Li²⁺ in a narrow cone: Temple and Lehmann bounds

In atomic units, H = −½∇² − 3/r acts in the 3D continuum region r < 5, cos θ > √(3/5), with ψ = 0 at r = 5 and ψ = 0 on the cone. Enclose E, the lowest level with the angular factor 5cos³θ − 3cos θ. Levels are counted within that sector.

Bounds, including intermediate ones, are rounded outwards (lower ones down, upper ones up). Gaps and percentages come from the printed numbers.

If E < ρ ≤ E₂, the second level, then (H − E)(H − ρ) ≥ 0. That gives Temple's E ≥ ⟨H⟩ − variance/(ρ − ⟨H⟩) whenever ⟨H⟩ < ρ. Removing the wall at r = 5 lowers every level, to the Coulomb level n = 3 + 2 = 5, so E₂ ≥ −3²/(2·5²) = −0.1800. A share 0.36 of the kinetic energy holds −3/r above its level n = 4, −(9/32)/0.36. The other 0.64 sees the empty cavity, whose second level exceeds 2.17, so E₂ ≥ 0.64·2.17 − (9/32)/0.36 ≥ 0.6075. The tangent 3/r ≤ (115/32)/r² + 72/115 turns the empty cavity's Bessel order 7/2 into 9/4. That function's second positive zero exceeds 8.757, so E₂ ≥ 8.757²/50 − 72/115 ≥ 0.9076. Rounding down, take ρ = 0.9.

The angular factor is an eigenfunction of the angular Laplacian with eigenvalue −12. Put r = 5x and write the radial function as r³ f(x). On 0 < x < 1,
  Hf = [−x f″ − 8f′ − 30f]/(50x).
The measure is x⁸ dx, and f needs f(1) = 0. The first three basis functions are
  f₁ = 1 − x,  Hf₁ = −(11/25)/x + 3/5
  f₂ = x − x²,  Hf₂ = −(4/25)/x − 6/25 + (3/5)x
  f₃ = x² − x³,  Hf₃ = −9/25 + (3/5)x²
i, j | ⟨fᵢ, fⱼ⟩ | ⟨fᵢ, Hfⱼ⟩ | ⟨Hfᵢ, Hfⱼ⟩
1, 1 | 1/495 | 1/1800 | 29/17500
1, 2 | 1/660 | 7/12375 | 101/52500
2, 2 | 1/858 | 29/49500 | 13/5775
1, 3 | 1/858 | 3/5500 | 117/55000
2, 3 | 1/1092 | 41/71500 | 69/27500
3, 3 | 1/1365 | 57/100100 | 252/89375

Alone, f₁ has ⟨H⟩ = 11/40 ≈ 0.275 and variance 0.7447. Subtracting 0.7447/0.625 ≈ 1.19 gives E ≥ −0.92.
The 2×2 secular equation 3750ε² − 7450ε + 351 = 0 has roots 0.048288 and 1.9384 (rounded up), so E ≤ 0.048288. Lehmann's vector, which maximizes the Temple bound, is near
  f = 5f₁ − 4f₂ = 5 − 9x + 4x²,
  Hf = −(39/25)/x + 99/25 − (12/5)x,
with ⟨H⟩ = 819/11000 ≈ 0.07445 and variance 0.05220. Subtracting 0.05220/0.8256 ≈ 0.06323 gives E ≥ 0.0112.
The 3×3 secular equation 75000ε³ − 437125ε² + 393120ε − 9828 = 0 has roots 0.025734, 1.0778 and 4.7249 (rounded up), so E ≤ 0.025734. Lehmann's vector is near
  f = 12f₁ − 18f₂ + 7f₃ = 12 − 30x + 25x² − 7x³,
  Hf = −(12/5)/x + 9 − (54/5)x + (21/5)x²,
with ⟨H⟩ = 21/640 ≈ 0.03281 and variance 0.008566. Subtracting 0.008566/0.8672 ≈ 0.00988 gives E ≥ 0.02293.

More polynomials close the gap, which is given relative to Δ = E₂ − E ≈ 0.993:
functions | Ritz upper | Temple with Ritz's vector | Lehmann lower | gap/Δ | seconds
1 | 0.3 | −1.0 | −1.0 | 1.3 | 0.001
2 | 0.049 | −0.094 | 0.014 | 0.035 | 0.002
3 | 0.0258 | 0.0106 | 0.0230 | 0.0028 | 0.003
4 | 0.02448 | 0.02384 | 0.02426 | 2.2e-4 | 0.004
6 | 0.024445167 | 0.024445051 | 0.024445125 | 4.2e-8 | 0.006

The lower bound that each floor gives, with three functions (the last is min Hψ/ψ for a polynomial with one node):
floor | ρ | Lehmann
free atom | −0.18 | no bound
shared kinetic energy | 0.6075 | 0.01972
inverse-square tangent | 0.9076 | 0.02309
local energy | 1.017 | 0.02434
At ρ = 0.9, raising the lower bound from 0.0230 to 0.024445125 closes 52% of the 3-function gap.

The sector's lowest level of H + g/r is concave in g, with slope ⟨1/r⟩. Local-energy bounds put it above 0.05793 at g = 0.1, above −0.00921 at g = −0.1 and below 0.02445 at g = 0. The two chords give 0.3348 ≤ ⟨1/r⟩ ≤ 0.3366.